An exciton in a polarizable monolayer

The Rytova–Keldysh attraction with screening length r₀ = 5 is v = ∫₀^∞ e^(−t) dt/√(r² + 25t²). In excitonic units the relative motion in the continuum plane has H = −½∇² + V, with V = −v. Enclose E, the third level with angular momentum m = 1.

Bounds are rounded outwards (lower ones down, upper ones up), and coefficients so as to lower each tangent and raise the parabola. Gaps and percentages come from the printed numbers.

On radial functions, with measure r dr, H = −½(d²/dr² + (1/r)d/dr) + 0.5/r² + V. Near 0, v ≈ 0.2 ln(5.615/r) + 0.04r, and far out v ≈ 1/r − 25/r³. Since V ≥ −1/r, the Coulomb level with two nodes, n = 7/2, gives E ≥ −1²/(2·3.5²) = −2/49. V is convex in 1/r, so it lies above its tangent at r = 15, −0.00661 − 0.8315/r. Hence E ≥ −0.00661 − 0.8315²/(2·3.5²) ≥ −0.03484. V is concave in r², so it lies below the parabola −0.0385 + 0.000008722r² that touches at r = 38. Its frequency is ω = √0.000017444, so E ≤ −0.0385 + 6ω ≤ −0.01344.

Some values, each from the unrounded v:
r | r·v | V | tangent | parabola
0.8 | 0.334 | −0.418 | −1.05 | −0.0385
3 | 0.637 | −0.212 | −0.284 | −0.0384
6 | 0.793 | −0.132 | −0.145 | −0.0382
10 | 0.881 | −0.0881 | −0.0898 | −0.0376
20 | 0.955 | −0.0477 | −0.0482 | −0.0350
30 | 0.977 | −0.0326 | −0.0343 | −0.0307
40 | 0.986 | −0.0247 | −0.0274 | −0.0245
60 | 0.993 | −0.0166 | −0.0205 | −0.00710
100 | 0.998 | −0.00998 | −0.0149 | 0.0487

Temple's E ≥ ⟨H⟩ − variance/(ρ − ⟨H⟩) needs a floor ρ under all but three levels of m = 1. The tangent at r = 22, with n = 9/2, gives −0.00284 − 0.8988²/(2·4.5²) ≥ −0.02279. That is used as ρ.

Lehmann's and Ritz's bounds from r (1 + αr)exp(−αr), with a geometric sequence of α chosen afresh in each row. The moments (uncertified) are Ritz's, and the variance is that of the mixture with the highest Temple bound. Gaps are relative to the binding at the best upper bound.
functions | first α | ratio | ⟨r⟩ | ⟨v⟩ | variance | lower | upper | gap/binding | seconds, given the α
3 | 0.2 | 1.2 | 26.1 | 0.0476 | 2.6e-6 | −0.02878 | −0.02828 | 0.018 | 0.2
4 | 0.2 | 1.2 | 25.5 | 0.0494 | 1.7e-6 | −0.02862 | −0.02831 | 0.011 | 0.02
5 | 0.2 | 1.3 | 25.1 | 0.0500 | 4.7e-7 | −0.028402 | −0.028318 | 0.0030 | 0.02
7 | 0.2 | 1.3 | 25.2 | 0.0497 | 6.9e-8 | −0.028335 | −0.028321 | 4.9e-4 | 0.03
10 | 0.2 | 1.3 | 25.3 | 0.0496 | 1.4e-8 | −0.0283246 | −0.0283221 | 8.8e-5 | 0.04
14 | 0.09 | 1.3 | 25.3 | 0.0497 | 1.6e-9 | −0.02832257 | −0.02832229 | 9.9e-6 | 0.05
19 | 0.05 | 1.3 | 25.3 | 0.0497 | 7.9e-11 | −0.028322316 | −0.028322301 | 5.3e-7 | 0.06

So −0.028322316 ≤ E ≤ −0.028322301. Half of the variance comes from r < 1.0 with three functions, and from r < 0.18 with 19. Relative to the binding energy, the earlier lower bounds fall short of the best upper one by 44% (Coulomb) and 23% (tangent). With reduced mass 0.2 and mean permittivity 2, the units are 0.529 nm and 1360 meV, and the binding is about 38.5 meV.

Varying r₀:
r₀ | tangent | parabola | lower | upper
1.75 | −0.03947 | −0.01381 | −0.034604 | −0.034602
3.5 | −0.03697 | −0.01365 | −0.030709 | −0.030707
5 | −0.03484 | −0.01344 | −0.028323 | −0.028322
7 | −0.03231 | −0.01312 | −0.025891 | −0.025890
14 | −0.02603 | −0.01194 | −0.020600 | −0.020598